Testing the harmonic approximation for a quartic single well

A particle on the line has H = −d²/dx² + V with V = 2x⁴ + x (ħ²/2m = 1). E₀ is its lowest energy. Let C be the estimate of E₀ from the harmonic approximation at the minimum of V. Prove or refute the claim E₀ ≥ C.

Bounds are rounded outwards (lower ones down, upper ones up), and in the proof C is rounded towards E₀. Gaps and percentages come from the rounded numbers as printed.

V has its least value −3/8 at x = −1/2, where its second derivative in x is 6. So C = −3/8 + √3 > 1.357.

Take ψ = φ = e^(−(x + 1/4)²), so that ψ′/φ = −2x − 1/2. Averaging over the normalized φ², x is Gaussian with mean −1/4 and variance 1/4, so ⟨x⟩ = −1/4, ⟨x²⟩ = 5/16 and ⟨x⁴⟩ = 73/256. Then
  kinetic = ⟨4x² + 2x + 1/4⟩ = 5/4 − 1/2 + 1/4 = 1
  potential = ⟨2x⁴ + x⟩ = 73/128 − 1/4 = 41/128
and E₀ ≤ 1 + 41/128 = 169/128 < 1.321. That is less than C, so the claim is false.

A valid lower bound. For real W(x), integrating ‖ψ′ + Wψ‖² by parts gives H = A†A + U, with A = d/dx + W and U = V + W′ − W². As A†A ≥ 0, E₀ ≥ inf U, and a number lies under U if the difference can be written with no negative term. With W = bx + a, U = 2x⁴ − b²x² + (1 − 2ab)x + b − a², and inf U is largest near a = 0.373 and b = 1.34. For W = 4x/3 + 1/3,
  W′ = 4/3 and W² = 16x²/9 + 8x/9 + 1/9
  U = 2x⁴ − 16x²/9 + x/9 + 11/9
  U − 2/3 = 2x⁴ − 16x²/9 + x/9 + 5/9 = 2(x² − 1/2)² + (1/18)(x + 1)² + x²/6 ≥ 0
so E₀ ≥ 2/3 > 0.666.

So 0.666 ≤ E₀ ≤ 1.321, a gap of 40% of the zero-point energy (1.63). Numerically (uncertified) E₀ ≈ 1.2536. On the same scale the lower bound misses it by 36%, and the upper by 4.1%. C ≈ 1.3571 lies above the numerical E₀ by 6.3% of that scale.